Moment hierarchy for the spin-1/2 Heisenberg model on a four-coordinated tetragonal net, J = (1, 1)

Spins 1/2 sit on an infinite four-coordinated tetragonal net. Its 3D cell has eight sites (A1 to A8), and A5(0,−2,−1) is A5 shifted by (0,−2,−1) cells. Each cell's 16 bonds form two symmetry classes:
class 1, J₁ = 1: A1–A2, A1–A5(0,−2,−1), A2–A8(1,−1,1), A3–A4, A3–A6(−1,−1,−1), A4–A7(0,0,1), A5–A8, A6–A7 (making chains)
class 2, J₂ = 1: A1–A3, A1–A3(0,−1,0), A2–A6, A2–A6(1,0,0), A4–A5, A4–A5(−1,0,0), A7–A8(−1,0,0), A7–A8(−1,−1,0) (making chains)
H = Σ J Sᵢ·Sⱼ counts each bond once, with ħ = 1. Bound the ground-state energy per site, e.

Bounds and proved ranges are rounded outwards (lower ends down, upper ends up), and a tiny safety margin can shift even round values. Gaps and percentages come from the printed numbers.

Let c₁, c₂ be the means of ⟨S·S⟩ over each class. Then e = c₁ + c₂. Squares give a first bound. Their four-spin terms cancel by S×S = iS, and an unbonded pair is given its extreme S·S.
Let S be A1's spin, and L₁ the sum over A2, A5(0,−2,−1) and L₂ the sum over A3, A3(0,−1,0). For U = −3S − 0.5 L₁ − 0.5 L₂ + iS×(L₁ + L₂) and V = 1.5 + S·(L₁ + L₂),
  0 ≤ U†·U + V² = 9 + 10S·L₁ + 10S·L₂ + L₁² + 2L₁·L₂ + L₂².
On average S·L₁ = 2c₁, S·L₂ = 2c₂, L₁² ≤ 2, L₁·L₂ ≤ 1 and L₂² ≤ 2, so 20c₁ + 20c₂ ≥ −15.
Multiplying by 0.05 gives e ≥ −0.7500.

Any state bounds e from above. These repeat a unit along the given cell vectors, perhaps with commuting or disjoint gates on top, so that interval arithmetic can evaluate them on the infinite lattice.
optimized unit | repeated by | e ≤
eight unentangled spins | (1,0,0) (0,1,0) (0,0,1) | −0.5 + 10⁻⁶
eight spins with 16 commuting gates exp(−iθSᶻSᶻ), one a bond, in local axes | (1,0,0) (0,1,0) (0,0,1) | −0.6394
one 8-site cluster | (1,0,0) (0,1,0) (0,0,1) | −0.5805
one 8-site cluster joined by two 4-site gates | (1,0,0) (0,1,0) (0,0,1) | −0.6329

The matrix ⟨P†Q⟩ over any list of operators is positive semidefinite in every state. A ground state averaged over symmetries keeps its energy, so entries can be equated under translations and 16 point operations, and many vanish or coincide by spin symmetries and time reversal. Optimizing over the remaining entries, or moments, is a semidefinite program, whose dual certificate is verified in interval arithmetic. The list is centred on A1, with 1 included, and reach is the sum of an operator's sites' distances from the centre, in bonds. For example, with A1, A2, A3 as sites 0 to 2, the matrix's real part, summed over components, includes
P \ Q | S₀ | S₁ | S₂ | iS₀×S₁ | iS₀×S₂
S₀ | 3/4 | c₁ | c₂ | −c₁ | −c₂
S₁ | c₁ | 3/4 | ⟨S₁·S₂⟩ | c₁ | 0
S₂ | c₂ | ⟨S₁·S₂⟩ | 3/4 | 0 | c₂
iS₀×S₁ | −c₁ | c₁ | 0 | 3/8 − (1/2)c₁ | (1/2)⟨S₁·S₂⟩
iS₀×S₂ | −c₂ | 0 | c₂ | (1/2)⟨S₁·S₂⟩ | 3/8 − (1/2)c₂

rung | operators added (how many) | moments | e ≥ | relative gap to −0.6394 | uncertified c₁, c₂ | seconds
1 | Sᵢ to reach 1 (5) | 6 | −1.5001 | 135% | −0.75, −0.75 | <0.1
2 | Sᵢ to reach 3 (53) | 189 | −1.5001 | 135% | −0.75, −0.75 | <0.1
3 | Sᵢ·Sⱼ on bonds to reach 3 (16) | 231 | −1.0001 | 56% | −0.50, −0.50 | 0.1
4 | Sᵢ×Sⱼ on bonds to reach 3 (16) | 315 | −0.7065 | 10% | −0.35, −0.35 | 0.2
5 | rank-2 SᵢSⱼ on bonds to reach 3 (16) | 315 | −0.7065 | 10% | −0.35, −0.35 | 0.2
6 | products of spins two steps apart to reach 2 (54) | 594 | −0.6923 | 8.3% | −0.35, −0.35 | 0.5
7 | three-spin products to reach 3 (72) | 1219 | −0.6881 | 7.6% | −0.34, −0.34 | 2
8 | Sᵢ to reach 4 (145); Sᵢ·Sⱼ on bonds to reach 5 (52); Sᵢ×Sⱼ on bonds to reach 5 (52); rank-2 SᵢSⱼ on bonds to reach 5 (52) | 4380 | −0.6790 | 6.2% | −0.34, −0.34 | 42
Rank 2 is the symmetric traceless part of the tensor product, and pairs two steps apart get all three products. Three-spin products live on connected triples, as Sᵢ(Sⱼ·Sₖ) and Sᵢ·(Sⱼ×Sₖ). The levels of a three-arm star require c₁ + 2c₂ ≥ −1.25, but rungs 1, 2 and 3 have −2.25, −2.25 and −1.50. Rung 4 has −1.05.

Starting from rung 7's −0.6881, each group of operators is either dropped or extended by one shell, and the extensions' gains were used to choose rung 8:
operators | e ≥ if dropped | next reach (how many) | moments | e ≥ if extended
Sᵢ | −0.6960 | 4 (145) | 2910 | −0.6858
Sᵢ·Sⱼ on bonds | −0.6881 | 5 (52) | 1709 | −0.6881
Sᵢ×Sⱼ on bonds | −0.6974 | 5 (52) | 2199 | −0.6828
rank-2 SᵢSⱼ on bonds | −0.6881 | 5 (52) | 2689 | −0.6881
products of spins two steps apart | −0.6910 | not run | – | –
three-spin products | −0.6923 | 5 (120) | 2978 | −0.6878
Dropping Sᵢ×Sⱼ on bonds costs most, 0.0093 or 19% of that rung's gap. Of the extensions that were run, that of Sᵢ×Sⱼ on bonds gains most, 0.0053 or 11% of that rung's gap. Adding Sᵢ·Sⱼ on bonds gained 0.5 at first, but none of that is lost by dropping them now.

Rung 8 raises the −0.7500 worked out above to −0.6790, with a separate certificate that isn't printed. So −0.6790 ≤ e ≤ −0.6394, which is 0.1394 to 0.1790 below the unentangled state's −0.5. Quantum Monte Carlo on 1152 sites at temperature 1/40 gives an uncertified −0.6535 ± 0.0001, 64% of the way from the lower bound to the upper. Minimizing and maximizing a mean under rung 7 and e ≤ −0.6394 bounds it too.
symmetry-averaged mean | rung 8, uncertified | best trial state | proved range
c₁ | −0.340 | −0.320 | −0.434 to −0.205
c₂ | −0.339 | −0.320 | −0.434 to −0.205
S·S on A1–A6 (2 steps) | 0.189 | not run | 0.068 to 0.247
S·S on A1–A1(0,1,0) (2 steps) | 0.189 | not run | ≥ −0.007
S·S on A1–A5(0,−1,0) (3 steps) | −0.181 | not run | −0.357 to 0.149
S·S on A1–A2(−1,0,0) (3 steps) | −0.181 | not run | −0.342 to 0.084
S·S on A1–A8(0,−1,0) (4 steps) | 0.173 | not run | not run

At other values of J₂, rung 7 and a state with commuting gates, its repeating unit and angles chosen afresh for each row, give these bounds, beside the rung's uncertified means:
J₂ | e ≥ | e ≤ | relative gap | c₁ | c₂ | S·S on A1–A6
0.25 | −0.4885 | −0.4439 | 10% | −0.45 | −0.16 | 0.13
0.5 | −0.5387 | −0.4973 | 8.3% | −0.42 | −0.24 | 0.18
0.75 | −0.6070 | −0.5634 | 7.7% | −0.38 | −0.30 | 0.20
1.25 | −0.7780 | −0.7224 | 7.7% | −0.31 | −0.37 | 0.20
1.5 | −0.8739 | −0.8102 | 7.9% | −0.28 | −0.39 | 0.19
2 | −1.0774 | −0.9947 | 8.3% | −0.24 | −0.42 | 0.18